Bose–Hubbard model on the ABB chain at filling 2/3

Each site of the infinite ABB chain (the pattern A, B, B repeats) holds any number of bosons, n = b†b. An A site (1/3 of all) has 2 AB bonds, and a B site has 1 AB bond and 1 BB bond.
H = −Σ_AB K_ij − 3 Σ_BB K_ij + Σ u_i, with K_ij = b_i†b_j + h.c. and u = 6n(n − 1), to which B sites add −2n.
Bound e, the lowest energy per site at mean density ⟨n⟩ = 2/3.

Bounds and percentage ranges are rounded outwards (lower ends down, upper ends up). Gaps and other percentages come from the printed numbers.

Anderson's bound writes H as a sum of overlapping cluster Hamiltonians h, each at least its lowest level. A chemical potential handles the density: replacing u by v = u + 2n shifts e by 4/3. Each h conserves N = Σ n, so small N can be diagonalized (levels at or near the minimum are rounded down, to certified floors). For the tail of large N, h is bounded by a sum of one-site floors, since ±K_ij ≤ n_i + n_j.
An AB bond, from A to B, has h = −K₁₂ + ½v₁ + ¼v₂. On |0, 2⟩, |1, 1⟩, |2, 0⟩ it is [3, −√2, 0; −√2, 1, −√2; 0, −√2, 8]. For N = 0…2 the lowest levels are 0, −0.6181, 0.066. For whole n the floor is 3n² − 3n ≥ 2n − 2 on A and 1.5n² − 2.5n ≥ 2n − 3 on B, so h ≥ 2N − 5, which is at least 1 from N = 3 on.
A BB bond has h = −3K₁₂ + ¾(v₁ + v₂). On |1, 1⟩, |2, 0⟩ (symmetrized) it is [0, −6; −6, 9]. For N = 0…2 the lowest levels are 0, −3.0001, −3.0001. For whole n the floor is 4.5n² − 7.5n ≥ 5n − 8 on each end, so h ≥ 5N − 16, which is at least −1 from N = 3 on.
So e ≥ −4/3 + 2/3 × (−0.6181) + 1/3 × (−3.0001) ≥ −2.746.

For the star of bonds around an A site, let h be 0.62u + 0.88n at the centre, plus the mean of 0.12u + 0.32n − 0.98K over its 2 AB neighbours. For N = 0…5 the lowest levels are 0, −0.35, −0.4566, −0.248, 0.312, 1.182. For whole n the floor is 3.72n² − 3.82n ≥ 0.9n − 1 on the centre and 0.36n² − 0.81n ≥ 0.9n − 1.98 on each of 2 tips, so h ≥ 0.9N − 4.96, which is at least 0.44 from N = 6 on.
For the star of bonds around a B site, let h be 0.55u + 0.95n at the centre, plus 0.19u + 0.62n − 0.51K for its AB neighbour, plus 0.39u + 1.01n − 1.5K for its BB neighbour. For N = 0…3 the lowest levels are 0, −1.541, −1.5572, −0.881. For whole n the floor is 3.3n² − 5.46n ≥ 3n − 5.16 on the centre, 1.14n² − 1.03n ≥ 3n − 3.5 on one tip and 2.34n² − 3.61n ≥ 3n − 4.27 on one tip, so h ≥ 3N − 12.93, which is at least −0.93 from N = 4 on.
The stars add up to H with u replaced by u + 2.12n, so e ≥ −106/75 + 1/3 × (−0.4566) + 2/3 × (−1.5572) ≥ −2.604.

Trial states bound e from above. The best Gutzwiller product of one-site states that was found has probabilities P(0), P(1), … ≈ 0.570, 0.422, 0.008, <0.001, … with |⟨b⟩| = 0.57 on A, and 0.280, 0.661, 0.058, 0.001, <0.001, … with |⟨b⟩| = 0.72 on B. From its unrounded amplitudes, on-site energy −0.5155 and hopping −1.5933 give e ≤ −2.108. Products of clusters of 2 and 1 sites, holding all the BB bonds, give −2.337. Matrix-product states of bond dimension 2, 4, 8 and 12 give −2.366, −2.446, −2.450 and −2.450.

In the table, a cluster's bonds first have equal weights within a class, each with its share of its ends. Then each u, n and bond gets its own weight. The chemical potential is optimized for every entry. Sectors up to the listed N are certified one by one, on symmetric states, which hold the lowest level by Perron–Frobenius. An asterisk means that the tail's floor is reached, so a higher N could do better. Gaps from the reweighted bounds to −2.450 are relative to T = 1.80, the size of the hopping energy in the matrix-product state.
clusters | sites | N ≤ | states in the largest sector | e ≥ (equal) | e ≥ (reweighted) | gap | seconds
bonds | 2, 2 | 24 | 25 | −2.746 | −2.652 | 11% | 0.2
stars | 3, 3 | 5 | 21 | −2.626 | −2.604 | 8.6% | 0.1
4 consecutive sites | 4, 4 | 7 | 120 | −2.543 | −2.489 | 2.2% | 0.5
5 consecutive sites | 5, 5 | 9 | 715 | −2.522 | −2.482 | 1.8% | 2
6 consecutive sites | 6, 6 | 18 | 33649 | −2.522 | −2.480* | 1.7% | 66
7 consecutive sites | 7, 7 | 10 | 8008 | −2.499 | −2.464 | 0.78% | 19
8 consecutive sites | 8, 8 | 14 | 116280 | −2.493 | −2.464* | 0.78% | 310

For the 7 consecutive sites, leaving the weights of n, of u or of the bonds unoptimized gives −2.472, −2.479 or −2.481. With all weights free, also making equivalent sites agree on every P(n) up to n = 4 gives −2.463. Thus −2.463 ≤ e ≤ −2.450, and the Gutzwiller bound is too high by 19% to 20% of T.

With the hopping scaled by s, using reweighted 7 consecutive sites:
s | e ≥ | Gutzwiller e ≤ | its largest |⟨b⟩|
1/4 | −1.418 (limited by the tail) | −1.333 | <0.01
1/2 | −1.667 | −1.454 | 0.53
3/4 | −2.032 | −1.740 | 0.65
5/4 | −2.936 (limited by the tail) | −2.530 | 0.76
3/2 | −3.435 | −2.988 | 0.79
2 | −4.480 | −3.975 | 0.83
As e is concave in s, the true hopping energy at s = 1 is at least (−2.936 + 2.45)/0.25 = −1.944 and at most (−2.45 + 2.032)/0.25 = −1.672.